Frustrating spins 1/2 and 1 on a gyroelongated square bipyramid

Sites 1, 2, 3, 4, 6, 8 have spin s = 1; sites 5, 7, 9, 10 have spin s = 1/2. H = Σ J Sᵢ·Sⱼ over 24 bonds:
J = 1 on 1–5, 1–9, 2–7, 2–9, 3–7, 3–9, 4–5, 4–9, 5–6, 5–8, 6–7, 6–10, 7–8, 8–10
J = x on 1–2, 1–4, 1–6, 2–3, 2–6, 3–4, 3–8, 4–8, 5–10, 7–10
As x rises from 0, bound the first point x* at which the ground state's total spin changes.

Bounds are rounded outwards (lower ones down, upper ones up), and the intercepts and slopes of the states' lines are rounded up. Percentages come from the printed bounds.

Write H = A + xB. For x ≤ 0, Lieb–Mattis applies to the sublattices {1,2,3,4,6,8} and {5,7,9,10}, of spins 6×1 = 6 and 4×1/2 = 2, so S = 4. Let E be the lowest energy with S = 4, and F that of the other 8 sectors. Certified diagonalization (0.1 s) gives, at x = 0:
S | multiplets | energy ≥ | slope ⟨B⟩ ≤
0 | 178 | −6.057 | −1.385
1 | 450 | −6.469 | 0.210
2 | 530 | −7.257 | 2.400
3 | 435 | −8.061 | 4.925
4 | 267 | −8.843 | 7.955
5 | 123 | −6.567 | 7.635
6 | 41 | −2.650 | 8.002
7 | 9 | 1.929 | 8.306
The one sector left out has energy ≥ 6.999.

Split B into solvable pieces, with S(…) summing spins:
  0.5 S(1,2,6)² ≥ 0; likewise S(3,4,8)²
  S₁₀·S(5,7) ≥ −(1/2)×(1 + 1) = −1
  S₁·S₄ ≥ −1×(1 + 1) = −2; likewise S₂·S₃
Subtract the squares' s(s+1) terms, 3×2 = 6. So B ≥ −1 − 2×2 − 6 = −11. By Weyl, F ≥ −8.061 − 11x while E's state at x = 0 gives E ≤ −8.842 + 7.955x, so x* ≥ 0.781/18.955 ≥ 0.0412.

E and F are concave, so they lie above their chords and below their states' lines ⟨A⟩ + x⟨B⟩. The spin holds while one of E's lines is under F's chords, and has changed once one of F's lines is under E's chords. A coarse scan first finds the spin changed at x = 0.5, so start there.
x = 0.5: E ≥ −5.09 with line −8.459 + 6.741x, and F ≥ −8.105 (S = 0) with line −5.292 − 5.623x.
  −8.842 + 7.955x minus F's chord is −0.781 at 0 and 3.2405 at 0.5, so x* ≥ 0.5×0.781/4.0215 ≥ 0.097.
  −5.292 − 5.623x minus E's chord is 3.551 at 0 and −3.0135 at 0.5, so x* ≤ 0.5×3.551/6.5645 ≤ 0.28.
x = 0.2: E ≥ −7.276 with line −8.812 + 7.684x, and F ≥ −7.252 (S = 3) with line −7.821 + 2.851x.
  [0, 0.2] is safe: at worst, at 0.2, −7.275 < −7.252.
  −8.812 + 7.684x minus F's chord is −0.0232 at 0.2 and 3.135 at 0.5, so x* ≥ 0.2 + 0.3×0.0232/3.1582 ≥ 0.2022.
  −7.821 + 2.851x minus E's chord is 0.0252 at 0.2 and −1.3055 at 0.5, so x* ≤ 0.2 + 0.3×0.0252/1.3307 ≤ 0.2057.
x = 0.207: E ≥ −7.2222 with line −8.8099 + 7.6708x, and F ≥ −7.2312 (S = 3) with line −7.8192 + 2.8411x.
  −8.8099 + 7.6708x minus F's chord is −0.02374 at 0.2 and 0.0091556 at 0.207, so x* ≥ 0.2 + 0.007×0.02374/0.0328956 ≥ 0.2050.
  −7.8192 + 2.8411x minus E's chord is 0.02502 at 0.2 and −0.0088923 at 0.207, so x* ≤ 0.2 + 0.007×0.02502/0.0339123 ≤ 0.2052.

So 0.2050 ≤ x* ≤ 0.2052. The width is 0.098% of the lower end, and Weyl's bound reached 20% of that end. To first order in x, S = 3 would cross at (−8.061 + 8.843)/(7.955 − 4.925) ≈ 0.258. Classical spins start to cant near 0.200. Further diagonalization finds a ground state with S = 3 at x = 0.206; S = 0 at x = 0.5, 1, 1.5, 2, 3, 5 and 10.